A band-filling lower bound for the infinite-U Hubbard model on the two-leg ladder at n = 5/6

Spin-½ electrons move on an infinite one-dimensional lattice with sites A and B in each cell, and the operators c are projected so that no site is doubly occupied. Each cell's bonds, with the far end's cell offset in brackets, are of two types:
  α (legs): A–A(1), B–B(1)
  β (rungs): A–B
Each site has three bonds.

  H = −Σ_bonds t T_ij,

with T_ij = Σ_σ (c†_iσ c_jσ + h.c.) and n_i = n_i↑ + n_i↓. Here t = 1. There are n = 5/6 electrons per site, or 5/3 per cell, and e is the ground-state energy per site. How well does Pauli's principle for the projected operators bound e?

Bounds are rounded outwards (lower ones down, upper ones up), and a tiny safety margin can shift even round values. Gaps and percentages come from the printed numbers.

All sites are equivalent, so a ground state averaged over lattice symmetries and spin rotations has ⟨n_iσ⟩ = 5/12. The projected operators obey {c_iσ, c†_jσ} = δ_ij (1 − n_i,−σ), so a level ε of the hopping matrix holds at most 7/12 of an electron of each spin. For any μ,
  e ≥ (5/6)μ + 2 avg f(ε), with f = min(0, τ) and τ = (7/12)(ε − μ),
where avg is the mean over the levels.

At wave number k the levels solve ε² + (4 cos k)ε + 1 + 2 cos 2k = 0. Let w sum the products of t over the walks of j steps from A to each site. By j:
    1: 1 on A(−1), B, A(1). Σw² = 3.
    2: 3 on A; 2 on B(−1), B(1); 1 on A(−2), A(2). Σw² = 19.
    3: 7 on B; 6 on A(−1), A(1); 3 on B(−2), B(2); 1 on A(−3), A(3). Σw² = 141.
    4: 19 on A; 16 on B(−1), B(1); 10 on A(−2), A(2); 4 on B(−3), B(3); 1 on A(−4), A(4). Σw² = 1107.
    5: 51 on B; 45 on A(−1), A(1); 30 on B(−2), B(2); 15 on A(−3), A(3); 5 on B(−4), B(4); 1 on A(−5), A(5). Σw² = 8953.
    6: 141 on A; 126 on B(−1), B(1); 90 on A(−2), A(2); 50 on B(−3), B(3); 21 on A(−4), A(4); 6 on B(−5), B(5); 1 on A(−6), A(6). Σw² = 73789.
The moment M_j = avg ε^j is (−1)^j w at the start, and M_2j = Σw². So M_2 = 3, M_4 = 19, M_6 = 141 and M_8 = 1107, and odd ones vanish.

A site's |t| add up to 3, so x = ε/3 lies in [−1, 1], and any polynomial p(x) ≤ f there gives a bound. It suffices that p ≤ 0 and p ≤ τ, which exact root isolation confirms. The mean of x^j is M_j/3^j.
  μ = 0.8: τ = (7/12)ε − 7/15, p = −0.687x² + 1.242x − 0.562, and 2/3 + 2(−0.562 − 0.687 × 1/3) gives e ≥ −0.9154.
  μ = 1.5: τ = (7/12)ε − 0.875, p = −0.225x⁴ − 0.45x³ − 0.264x² + 1.711x − 0.878, and 1.25 + 2(−0.878 − 0.264 × 1/3 − 0.225 × 19/81) gives e ≥ −0.7876.
  μ = 1.2: τ = (7/12)ε − 0.7, p = 0.571x⁶ + 0.495x⁵ − 0.824x⁴ − 1.03x³ − 0.272x² + 1.76x − 0.701, and 1 + 2(−0.701 − 0.272 × 1/3 − 0.824 × 19/81 + 0.571 × 47/243) gives e ≥ −0.7491.
For the last, with each entry rounded from its exact value:
ε | τ | f | p
−3 | −2.450 | −2.450 | −2.451
−2.25 | −2.013 | −2.013 | −2.016
−1.5 | −1.575 | −1.575 | −1.578
−0.75 | −1.138 | −1.138 | −1.145
0 | −0.700 | −0.700 | −0.701
0.75 | −0.263 | −0.263 | −0.297
1.5 | 0.175 | 0 | −0.045
2.25 | 0.613 | 0 | −0.010
3 | 1.050 | 0 | −0.001

Upper bounds come from trial states. Uncorrelated sites, filled at random, have energy 0. A Fermi sea with one fixed spin direction on each site (a net spin of 0.42 per site) gives e ≤ −0.4423. Matrix-product states of bond dimension 16 and 40 give e ≤ −0.4422 and −0.4423, the last with Sᶻ = 5/6 per cell. A gap is the distance from a lower bound to −0.4423, relative to the energy 0.4423 gained over the uncorrelated sites.

Higher degrees use longer walks:
highest degree allowed | μ | lower bound | gap | seconds
2 | 0.8 | −0.9154 | 107% | 0.1
4 | 1.5 | −0.7876 | 78% | <0.1
6 | 1.2 | −0.7491 | 69% | 0.1
8 | 1.04 | −0.7332 | 66% | 0.1
12 | 0.97 | −0.7224 | 63% | 0.2
16 | 0.98 | −0.7150 | 62% | 0.2
24 | 0.97 | −0.7101 | 61% | 0.5

Without the projection, the degree-24 bound on the free band is −1.4066, a gap of 218%. The table's last row closes 72% of that.

Anderson's bound instead spreads one cell of H − μN over equivalent terms of an operator h on the sites A0 B0 A1 B1 A2 B2, numbered from 1, and takes its lowest level over all particle numbers. Sites are named by position, so B1 is site B of cell 1. The best weights, at μ = 2.32, round to
  h = −2(T_13 + T_24 + T_35 + T_46)/4 − 0.66(T_12 + T_56)/2 − 0.34 T_34 − 2.41(n_1 + n_2 + n_5 + n_6)/4 − 2.23(n_3 + n_4)/2.
With 0, 1, 2, … electrons the lowest levels are about 0.00, −1.95, −3.42, −4.19, −4.71, −4.867, −4.64. The proved minimum gives e ≥ [−4.8667 + 2.32 × 5/3]/2 ≥ −0.5001.
Below, n varies, and new upper bounds are from mean-field states.
n | no projection | degree 24 | cluster | upper bound
1/8 | −0.3695 | −0.3686 | −0.3751 | −0.3500
1/4 | −0.7021 | −0.6873 | −0.6689 | −0.5683
1/2 | −1.1430 | −0.9757 | −0.8730 | −0.7179
3/4 | −1.3608 | −0.8692 | −0.6428 | −0.5683
5/6 | −1.4066 | −0.7101 | −0.5001 | −0.4423
7/8 | −1.4228 | −0.6045 | −0.3751 | −0.3500
The cluster beats the degree-24 bound at n = 1/4, 1/2, 3/4, 5/6 and 7/8.

Result: −0.5001 ≤ e ≤ −0.4423, a gap of 13%. The lower bound comes from the cluster, as worked above.